Ground state of a quantum tree with seven Dirichlet ends

The wires are AB, AC, CD, DE, EF, FG, FI, GH, AO, CO, DO, EO, GO, HO, HO of length 1. On each, the Hamiltonian is −d²/dx². At an end marked O, ψ = 0. At the vertices A to I, ψ is continuous and its outgoing slopes add up to zero. Bound the lowest level λ₁.

Bounds are rounded outwards (lower ones down, upper ones up), and the tabulated energies are rounded up. Gaps come from the printed bounds.

The total length is 15, and cutting AB or FI would isolate a part from O, so rearrangement onto an interval with one free end gives λ₁ ≥ π²/900 ≥ 0.0109.

The torsion function w solves −w″ = 1. Its vertex values, named after the vertices, obey Σ(own − neighbour's)/ℓ = Σℓ/2, summed over a vertex's wires, of lengths ℓ:

6A − 2B − 2C = 3
−2A + 2B = 1
−2A + 6C − 2D = 3
−2C + 6D − 2E = 3
−2D + 6E − 2F = 3
−2E + 6F − 2G − 2I = 3
−2F + 6G − 2H = 3
−2G + 6H = 3
−2F + 2I = 1

So (A, B, C, D, E, F, G, H, I) = (626, 795, 576, 595, 702, 1004, 630, 379, 1173)/338.

wire | ℓ | w, with x from the first end | maximum | ∫w | ∫w²
AB | 1 | 313/169 + x − x²/2 | 2.352 at B | 2.1854 | 4.798
AC | 1 | 313/169 + 119x/338 − x²/2 | 1.914 at x = 119/338 | 1.8614 | 3.468
CD | 1 | 288/169 + 94x/169 − x²/2 | 1.859 at x = 94/169 | 1.8156 | 3.298
DE | 1 | 595/338 + 138x/169 − x²/2 | 2.094 at x = 138/169 | 2.0020 | 4.018
EF | 1 | 27/13 + 471x/338 − x²/2 | 2.970 at F | 2.6070 | 6.864
FG | 1 | 502/169 − 205x/338 − x²/2 | 2.970 at F | 2.5005 | 6.356
FI | 1 | 502/169 + x − x²/2 | 3.470 at I | 3.3037 | 10.937
GH | 1 | 315/169 − 41x/169 − x²/2 | 1.864 at G | 1.5759 | 2.531
AO | 1 | 313/169 − 457x/338 − x²/2 | 1.852 at A | 1.0094 | 1.306
CO | 1 | 288/169 − 407x/338 − x²/2 | 1.704 at C | 0.9354 | 1.118
DO | 1 | 595/338 − 213x/169 − x²/2 | 1.760 at D | 0.9635 | 1.188
EO | 1 | 27/13 − 41x/26 − x²/2 | 27/13 at E | 1.1218 | 1.619
GO | 1 | 315/169 − 461x/338 − x²/2 | 1.864 at G | 1.0153 | 1.322
HO | 1 | 379/338 − 105x/169 − x²/2 | 1.121 at H | 0.6440 | 0.521
HO | 1 | 379/338 − 105x/169 − x²/2 | 1.121 at H | 0.6440 | 0.521

For a positive function, the least value of −w″/w is a lower bound (Barta), so λ₁ ≥ 1/max w ≥ 0.2881. As a trial state, w gives λ₁ ≤ ∫w/∫w² ≈ 24.185/49.865, at most 0.4851.

A bound on λ₂ comes from the trace of the Green function. Between vertices it is the inverse R of the conductance matrix, and 338R has the lower triangle

A: 209
B: 209 547
C: 80 80 160
D: 31 31 62 155
E: 13 13 26 65 169
F: 8 8 16 40 104 272
G: 3 3 6 15 39 102 165
H: 1 1 2 5 13 34 55 131
I: 8 8 16 40 104 272 102 34 610

Setting ψ = 0 at all vertices lowers no level, and reduces Σ1/λₙ by T = Σℓ(Rᵤᵤ + Rᵤᵥ + Rᵥᵥ)/3 = (965 + 449 + 377 + 389 + 545 + 539 + 1154 + 351 + 209 + 160 + 155 + 169 + 165 + 131 + 131)/1014 = 151/26. It leaves the lowest levels π² and π². So 1/λ₁ ≤ T + 1/π², or λ₁ ≥ 0.1692, and 1/λ₂ ≤ T + 2/π² − 1/0.4851, or λ₂ ≥ 0.253. That fails to clear 0.4851.

Grounding one more vertex (ψ = 0 there) gives a lowest level of at most λ₂. The new torsion function peaks at 3.400 for A, 3.436 for B, 33/10 for C, 3.016 for D, 57/26 for E, 77/34 for F, 51/22 for G, 3.179 for H and 2.307 for I. With E grounded it has A = 22/13, B = 57/26, C = 18/13, D = 25/26, F = 22/13, G = 18/13, H = 25/26, I = 57/26 and peaks at B and at I, so Barta gives λ₂ ≥ 0.456.

With more digits, the energy of w is 24.1849/49.8653 ≈ 0.485005, and its variance is 15/49.8653 − 0.485005² ≈ 0.06558. Temple's inequality needs λ₂ above that energy, so 0.456 is of no use with w. Each further step solves −v″ = w and replaces w by v. The table gives its energy and variance, and Temple's bound both with λ₂ ≥ 0.456 and with λ₂ ≥ 0.651, which an exact count of levels proves.

step | upper | variance | lower, with 0.456 | with 0.651 | smaller gap/upper | time so far
1 | 0.48501 | 0.06558 | no bound | 0.0899 | 81% | <1 ms
2 | 0.4552 | 0.00369 | no bound | 0.4363 | 4.2% | 2 ms
3 | 0.448724 | 0.001068 | 0.3019 | 0.4434 | 1.2% | 4 ms
4 | 0.44618 | 0.000456 | 0.3997 | 0.4439 | 0.51% | 6 ms

With the bound on λ₂ at 1.46 times the last energy, this converges slowly. On a wire of length ℓ, a solution of energy k² is fixed by its end values, which allows an exact count. The number of levels below k² is Σ⌊kℓ/π⌋ plus the number of negative Gaussian pivots of the vertex matrix with diagonal Σ cot kℓ and off-diagonals −1/sin kℓ.

Here every kℓ is below π, so only the pivots count.

k | pivots, A to I | count
0.6663 | 3.82, 0.586, 2.33, 2.69, 2.84, 2.89, 2.91, 2.92, 0.00011 | 0
0.6664 | 3.81, 0.586, 2.33, 2.69, 2.84, 2.89, 2.91, 2.92, −0.00034 | 1

The count alone gives 0.44395 ≤ λ₁ ≤ 0.44409.